Bounds on the lowest ²E₁′ and ⁴A₂′ levels of three electrons on five charges 5/4 (regular pentagon, R = 1.5 bohr)

Three electrons move in the continuum around fixed point charges: X(1), X(2), X(3), X(4) and X(5) go round a regular pentagon of side R, where R = 1.5. In atomic units Ĥ = h₁ + h₂ + h₃ + 1/r₁₂ + 1/r₁₃ + 1/r₂₃, with h = −∇²/2 − (5/4)/r_X(1) − (5/4)/r_X(2) − (5/4)/r_X(3) − (5/4)/r_X(4) − (5/4)/r_X(5). Energies omit the Coulomb energy among the centres, 5·(25/16)/1.5 + 5·(25/16)/2.427 ≈ 8.427. The point group is D5h, with X(1) at (1.28, 0, 0) and the others placed by symmetry. In each of the sectors ²E₁′ (transforming like x) and ⁴A₂′, the levels are E₀ ≤ E₁ ≤ …, with each multiplet counted once. Enclose E₀.

Bounds are rounded outwards (lower ones and ρ down, upper ones up). Percentage gaps come from the printed numbers.

The simplest bound unites the centres. With the hydrogen-like g_A = −∇²/2 − 6.25/r_A, h = (1/5)g_X(1) + (1/5)g_X(2) + (1/5)g_X(3) + (1/5)g_X(4) + (1/5)g_X(5), so dropping the repulsion and filling each g's shells gives at least −43.9453125 for doublets (1s² 2s) and −29.296875 for quartets (1s 2s 2p). The states of h below −0.92 are counted by the eigenvalues above 1 of its Birman–Schwinger kernel. Expanding that in 1425 Sturmians, with a bound on the rest, shows that eigenvalue number 29 is at most 0.971, so there are only 28: 5×a₁′ + 4×e₁′ + 3×a₂″ + 3×e₂′ + 2×e₁″ + e₂″. Gaussian orbitals |i⟩ approximate those, and e₂′ + 2×a₁′ + e₁″ + e₁′ more allow for correlation. Bounds on their residuals prove h ≥ Σ eᵢ|i⟩⟨i| − 0.92(1 − P), where P projects on all 36. These are the main ones used below, with their radius about the centre of charge and their e:

orbital | √⟨r²⟩ | e
1a₁′ | 1.28 | −4.007
1e₁′ | 1.54 | −3.288
1a₂″ | 1.79 | −2.412
1e₂′ | 1.84 | −2.373
2a₁′ | 2.2 | −2.057
1e₁″ | 2.3 | −1.762
2e₁′ | 3.0 | −1.595

Without repulsion a configuration has its bare energy, the sum of its e. Bazley's projection restores part of the repulsion: by Cauchy–Schwarz, 1/r₁₂ is at least the operator that is (Q r₁₂ Q)⁻¹ on a set Q of orbital pairs and 0 elsewhere. One use of it is to split Ĥ into pairs, as half the sum of hᵢ + hⱼ + 2/rᵢⱼ. Each term is then above −6.338 (³E₁′) as a triplet and −6.748 (¹A₁′) as a singlet. That gives (3/4)(−6.338 − 6.748) ≥ −9.815 for doublets, which have on average 3/2 pairs of each kind, and (3/2)(−6.338) ≥ −9.507 for quartets, whose three pairs are all triplets. With the three projected repulsions kept together, a state with an electron outside P is only known to lie above the other two electrons' bound plus that electron's −0.92. That is a ceiling on the bounds, at −7.338 − 0.92 = −8.258 for doublets and −6.805 − 0.92 = −7.725 for quartets. With all pairs in Q, the sectors with the lowest bounds are:

sector | lowest configuration | bare | configurations | E₀ ≥
²E₁′ | (1a₁′)² 1e₁′ | −4.007 − 4.007 − 3.288 = −11.302 | 1651 | −9.529
²E₂′ | 1a₁′ (1e₁′)² | −4.007 − 3.288 − 3.288 = −10.583 | 1628 | −8.959
²A₁′ | 1a₁′ (1e₁′)² | −4.007 − 3.288 − 3.288 = −10.583 | 921 | −8.838
²A₂″ | (1a₁′)² 1a₂″ | −4.007 − 4.007 − 2.412 = −10.426 | 819 | −8.759
²A₂′ | 1a₁′ (1e₁′)² | −4.007 − 3.288 − 3.288 = −10.583 | 746 | −8.719
⁴A₂′ | 1a₁′ (1e₁′)² | −4.007 − 3.288 − 3.288 = −10.583 | 390 | −9.093
⁴E₂′ | 1a₁′ 1e₁′ 1e₂′ | −4.007 − 3.288 − 2.373 = −9.668 | 726 | −8.285
⁴E₁″ | 1a₁′ 1e₁′ 1a₂″ | −4.007 − 3.288 − 2.412 = −9.707 | 695 | −8.264
⁴E₁′ | 1a₁′ 1e₁′ 1e₂′ | −4.007 − 3.288 − 2.373 = −9.668 | 739 | −8.196
⁴E₂″ | 1a₁′ 1e₁′ 1e₁″ | −4.007 − 3.288 − 1.762 = −9.057 | 685 | −7.775

The next bare energies in ²E₁′ are (1e₁′)³ at −9.864, 1a₁′ 1e₁′ 1e₂′ at −9.668 and (1a₁′)² 2e₁′ at −9.609. The next bare energies in ⁴A₂′ are 1a₁′ 1e₁′ 2e₁′ at −8.890, 1a₁′ (1e₂′)² at −8.753 and (1e₁′)² 2a₁′ at −8.633. With Q limited to pairs of the lowest orbitals (35 s in all), the ceiling and the first two levels' bounds are:

orbitals | ²E₁′ ceiling | E₀ ≥ | E₁ ≥ | ⁴A₂′ ceiling | E₀ ≥ | E₁ ≥
3 | −8.303 | −9.646 | −9.215 | −7.761 | −9.191 | −8.755
4 | −8.300 | −9.642 | −9.215 | −7.761 | −9.191 | −8.755
6 | −8.297 | −9.610 | −8.973 | −7.752 | −9.153 | −8.428
9 | −8.279 | −9.583 | −8.955 | −7.740 | −9.135 | −8.416
14 | −8.276 | −9.567 | −8.503 | −7.736 | −9.121 | −7.963
20 | −8.271 | −9.558 | −8.498 | −7.733 | −9.114 | −7.960
28 | −8.269 | −9.553 | −8.323 | −7.731 | −9.110 | −7.741
31 | −8.263 | −9.544 | −8.314 | −7.728 | −9.104 | −7.736
36 | −8.258 | −9.529 | −8.300 | −7.725 | −9.093 | −7.726

For a normalized ψ of K symmetrized correlated Gaussians, λ = ⟨Ĥ⟩ is an upper bound and r = (Ĥ − λ)ψ is the residual. If λ < ρ ≤ E₁, then (Ĥ − E₀)(Ĥ − ρ) ≥ 0, which gives Temple's E₀ ≥ λ − ‖r‖²/(ρ − λ). Even with half its kinetic energy, h is certified to stay above −4.9. So with T the electrons' kinetic energy and any s > 0, Ĥ + c ≥ (T + s)/2 for c = 14.7 + s/2. Dividing the product by Ĥ + c discounts the residual's short wavelengths, and gives the weighted bound E₀ ≥ λ − μ(ρ + c)/(ρ − λ) for a certified μ ≥ 2⟨r|(T + s)⁻¹|r⟩. Both norms are rounded up far enough to cover the rounding of λ.

²E₁′ has ρ = −8.3, s = 2 and c = 15.7:

K | λ | ‖r‖² | μ | Temple's bound | weighted bound | seconds
1 | −9.134 | 3.75 | 0.508 | −13.64 | −13.642 | 0.4
2 | −9.341 | 3.11 | 0.231 | −12.33 | −10.984 | 0.7
4 | −9.389 | 2.15 | 0.150 | −11.37 | −10.409 | 1.9
8 | −9.441 | 1.91 | 0.0704 | −11.12 | −9.898 | 4.7
16 | −9.465 | 1.41 | 0.0317 | −10.68 | −9.667 | 12
32 | −9.4767 | 0.823 | 0.0112 | −10.177 | −9.5472 | 41
64 | −9.4801 | 0.512 | 0.00343 | −9.914 | −9.5017 | 170

In the last row ρ − λ = 1.1801, so the weighted bound subtracts 0.00343·7.4/1.1801 ≤ 0.0216.

⁴A₂′ has ρ = −7.726, s = 2 and c = 15.7:

K | λ | ‖r‖² | μ | Temple's bound | weighted bound | seconds
1 | −8.921 | 3.66 | 0.277 | −11.99 | −10.770 | 0.4
2 | −9.012 | 2.68 | 0.107 | −11.10 | −9.676 | 0.7
4 | −9.045 | 1.85 | 0.0488 | −10.45 | −9.341 | 1.8
8 | −9.063 | 1.30 | 0.0199 | −10.036 | −9.182 | 4.9
16 | −9.0700 | 0.729 | 0.00556 | −9.613 | −9.1030 | 14
32 | −9.07192 | 0.454 | 0.00168 | −9.410 | −9.08188 | 46
64 | −9.07247 | 0.196 | 0.000350 | −9.219 | −9.07455 | 180

In the last row ρ − λ = 1.34647, so the weighted bound subtracts 0.000350·7.974/1.34647 ≤ 0.00208.

Here are the lower bounds together. In brackets is each one's gap to the best upper bound, relative to the ionization energy (the ion's ground energy, from a separate trial function, less this level's upper bound: −7.319 + 9.480 = 2.161 for ²E₁′) and the mean electron repulsion (1.447 for ⁴A₂′).

method | ²E₁′ | ⁴A₂′
united centres | −43.946 (1595%) | −29.297 (1398%)
bare | −11.302 (84%) | −10.583 (104%)
pairs | −9.815 (15%) | −9.507 (30%)
Bazley, 36 orbitals | −9.529 (2.3%) | −9.093 (1.4%)
Temple | −9.914 (20%) | −9.219 (10%)
weighted | −9.5017 (1.0%) | −9.07455 (0.14%)
E₀ ∈ | [−9.5017, −9.4801] | [−9.07455, −9.07247]

⁴A₂′ − ²E₁′ is in [0.40555, 0.42923], and the first row whose bound on ⁴A₂′ proves that order is "Bazley, 36 orbitals". Adding at least 8.427 for the centres puts ²E₁′ above −1.075, at least 1.268 above separated centres with one 1s electron on a charge 5/4, one 1s electron on another charge 5/4 and one 1s electron on another charge 5/4 (−25/32 − 25/32 − 25/32 = −2.34375). Adding at least 8.427 for the centres puts ⁴A₂′ above −0.648, at least 1.695 above separated centres with one 1s electron on a charge 5/4, one 1s electron on another charge 5/4 and one 1s electron on another charge 5/4. The lowest doublet is ²E₁′, as the same methods give ²E₂′ ≥ −8.959, ²A₁′ ≥ −8.838, ²A₂″ ≥ −8.759 and at least −8.719 in every other sector. The lowest quartet is ⁴A₂′, as the same methods give ⁴E₂′ ≥ −8.285, ⁴E₁″ ≥ −8.264, ⁴E₁′ ≥ −8.196 and at least −7.775 in every other sector. The last trial functions have these means, which are not bounds (Σ runs over the electrons or their pairs, and equivalent centres are averaged):

state | kinetic energy | r₁₂ | Σ1/rᵢⱼ | Σ1/r_X(1)
²E₁′ | 3.070 | 2.14 | 1.681 | 2.277
⁴A₂′ | 3.674 | 2.32 | 1.447 | 2.271